Delsarte–Yudin and Cohn–Woo three-point bounds for 44 particles on the sphere S⁵ with the long-range repulsion −r

N = 44 classical particles lie on the unit sphere in ℝ⁶, and r is the chord between two. The energy E sums −r over all 946 pairs, and E₀ is its minimum.

Bounds are rounded outwards (lower ones down, upper ones up). The percentages that pairs and triples leave or close come from the printed bounds.

With t = x·y = 1 − r²/2, a pair has f(t) = −(2 − 2t)^(1/2). The zonal polynomials of S⁵ are P₁ = t, P₂ = (6t² − 1)/5, P₃ = (8t³ − 3t)/5, P₄ = (80t⁴ − 48t² + 3)/35, P₅ = (24t⁵ − 20t³ + 3t)/7, P₆ = (112t⁶ − 120t⁴ + 30t² − 1)/21, … By the addition theorem, each structure factor S_k = 1 + (1/22) Σ_pairs P_k(t) is a sum of squares. For h = Σ c_k P_k,
E = 968 c₀ − 22 h(1) + Σ_pairs (f − h) + 22 Σ_(k≥1) c_k S_k,
so E₀ ≥ 968 c₀ − 22 h(1) if h ≤ f and c₁, c₂, … ≥ 0.

Where should h touch f? The uniform moments are ⟨t^j⟩ = 0, 1/6, 0, 1/16, 0, 1/32, … If S₁ to S_m vanished, a particle's 43 partners would have Σ t^j = 44⟨t^j⟩ − 1 = −1, 19/3, −1, 7/4, −1, 3/8, … up to j = m. Rule m, the Gauss or Radau quadrature for these sums, puts w partners at each root t of a polynomial. As f's derivatives are nonnegative, its Hermite interpolant there is an h ≤ f. Each has c_k ≥ 0, and proves E₀ ≥ 22 Σ w f. The last column is the rule's own 1 + Σ w P_(m+1)(t), which no real configuration can make negative. All entries are calculated from the unrounded t and w.
m | polynomial | t (w) | f(t) | lower bound | S_(m+1)
1 | 43t + 1 | −0.023 (43) | −1.431 | −1353.4 | −7.6
2 | (t + 1)(63t − 8) | −1 (5.73), 0.127 (37.27) | −2.000, −1.321 | −1335.61 | −7.4
3 | 111t² + 15t − 16 | −0.453 (19.03), 0.318 (23.97) | −1.705, −1.168 | −1329.587 | −1.6
4 | (t + 1)(64t² − t − 8) | −1 (1.09), −0.346 (21.28), 0.361 (20.62) | −2.000, −1.641, −1.130 | −1329.0478 | −0.25
5 | 136t³ + 120t² − 21t − 15 | −0.920 (1.6), −0.328 (21.14), 0.366 (20.26) | −1.960, −1.630, −1.126 | −1329.0224 | 3.6
At m = 6, the rule has a root outside (−1, 1). Rule 5 has S₇ = 1.0, S₈ = −0.17, S₉ = 0.80, S₁₀ = 1.4, S₁₁ = 1.1. Imposing S_k ≥ 0 up to k = 20 gives −1329.0219.

For an explicit h of degree 5, round the nodes to −0.9, −0.9, −0.35, −0.35, 0.35, 0.35 (doubled where h is tangent). Calculated unrounded and shown to 7 decimals, f's divided differences are
order 0: −1.9493589, −1.9493589, −1.6431677, −1.6431677, −1.1401754, −1.1401754
order 1: 0.5129892, 0.5567113, 0.6085806, 0.7185604, 0.877058
order 2: 0.0794947, 0.0943079, 0.1571139, 0.2264252
order 3: 0.0269331, 0.0502448, 0.0990162
order 4: 0.0186494, 0.0390171
order 5: 0.0162942
h = −1.9493589 + 0.5129892(t + 0.9) + 0.0794947(t + 0.9)² + 0.0269331(t + 0.9)²(t + 0.35) + 0.0186494(t + 0.9)²(t + 0.35)² + 0.0162942(t + 0.9)²(t + 0.35)²(t − 0.35)
= −1.4143578 + 0.7066754t + 0.1786175t² + 0.0950241t³ + 0.0536819t⁴ + 0.0162942t⁵
= −1.3812331 + 0.7453646 P₁ + 0.1756889 P₂ + 0.0678766 P₃ + 0.0234858 P₄ + 0.0047525 P₅.
Here f − h = (t + 0.9)²(t + 0.35)²(t − 0.35)² f⁽⁶⁾(ξ)/720 ≥ 0, h(1) = −0.364065 and E₀ ≥ −1329.025.

Could real particles follow rule 5? Call its shells A, B, C. The polynomials ℓ_a = Σ ℓ_ak P_k that are 1 on shell a and 0 on the others are 0.0615 − 0.0493 P₁ + 1.0954 P₂, 0.4131 − 1.3505 P₁ − 2.0301 P₂, 0.5254 + 1.3998 P₁ + 0.9348 P₂. Sums of their products would be uniform averages, so a pair in shell c, at t, would carry 44 Σ ℓ_ak ℓ_bk P_k(t)/n_k − ℓ_a(1)δ_bc − ℓ_b(1)δ_ac triangles with the other sides a and b, where n_k = 1, 6, 20 counts harmonics. The table uses the unrounded t and ℓ, and takes each triangle on one of its sides.
ab on c | Gram determinant | count
AA on A | −3.095 | 0.087
AB on A | −1.355 | −0.354
AC on A | −0.207 | 0.864
BB on A | −0.259 | 2.6
BC on A | 0.133 | 18.898
CC on A | −0.359 | 0.497
BB on B | 0.607 | 8.415
BC on B | 0.73 | 11.534
CC on B | 0.538 | 7.297
CC on C | 0.697 | 11.603
The count is negative for AB on A. The count is positive, although a negative determinant forbids the triangle, for AA on A, AC on A, BB on A and CC on A.

For three distinct particles x, y, z let u = x·y, v = x·z, p = y·z − uv and q = (1 − u²)(1 − v²). The zonal polynomials of the azimuths about x become Q₀ = 1, Q₁ = p, Q₂ = (5p² − q)/4, Q₃ = (7p³ − 3pq)/4, Q₄ = (21p⁴ − 14p²q + q²)/8, Q₅ = (33p⁵ − 30p³q + 5pq²)/8, … Averaged over triples, M_k[i, j] = 42⟨u^i v^j Q_k⟩ + ⟨u^(i+j) (1 − u²)^k⟩ is positive semidefinite, by the same addition theorem, and the Gram determinant requires q ≥ p². A semidefinite program adds this up to total degree D, and interval arithmetic verifies its bound.
D | moments | nearest shells t (w) with w > 0.06, uncertified | lower bound | seconds
10 | 66 | −1 (0.8), −0.93 (0.3), −0.4 (15), −0.19 (7.1), 0.37 (19.8) | −1329.0126 | 2.0
12 | 101 | …, −0.41 (10.7), −0.28 (10.1), 0.05 (1.4), 0.35 (14.4), 0.41 (5.2) | −1329.00545 | 1.2
14 | 146 | …, −0.35 (17.1), −0.1 (2.4), 0.25 (2.9), 0.38 (17.2), 0.52 (0.1) | −1329.00288 | 8.7
16 | 203 | …, −0.38 (17.5), −0.18 (3.4), 0.07 (1.1), 0.33 (10.5), 0.4 (9.2) | −1329.00105 | 12
At D = 16 the partners aren't all resolved into sharp shells. Each t is a group's mean, and the rms spread about the means is 0.02.

The best of 1000 numerical descents has, numerically, 2 kinds of site (32 + 12). Its pairs lie at t = −1 (×22), −0.408 (×192), −1/3 (×240), 0 (×60), 1/3 (×240), 0.408 (×192), where f = −2.000, −1.678, −1.633, −1.414, −1.155, −1.088 (at the unrounded t). Its verified energy gives −1329.00105 ≤ E₀ ≤ −1328.99655. Random positions average −1305.18, so the correlation energy (the amount that the upper bound saves) is 23.82. Pairs alone leave 0.11% of the correlation energy. Triples close 36.7% of that at D = 10, 64.9% at D = 12, 75.0% at D = 14 and 82.2% at D = 16, leaving 0.019%.

At D = 12 the gain over pairs (uncertified) falls to 93% without M₀, 44% without M₁, 49% without M₂ and 66% without M₃. It stays above 95% without any one of q ≥ p², M₄ and M₅. These tests don't cover the other constraints. At D = 16, S₁ to S₉ are 0, 0, 0, 0.0013, 0.017, 3.8, 0.12, 0.92, 0.031 in the relaxed optimum (where 0 means under 10⁻⁴) and 0, 0, 0, 0.0096, 0, 3.9, 0, 1.0, 0 in the trial. On the trial, the certificate's slack comes from M₃ (43%), M₀ (24%), M₄ (20%), penalized triangles (13%) and smaller terms (under 1%). No pair's slack can exceed the gap, so interval bounds on it show that a ground state has every r ≥ 0.41.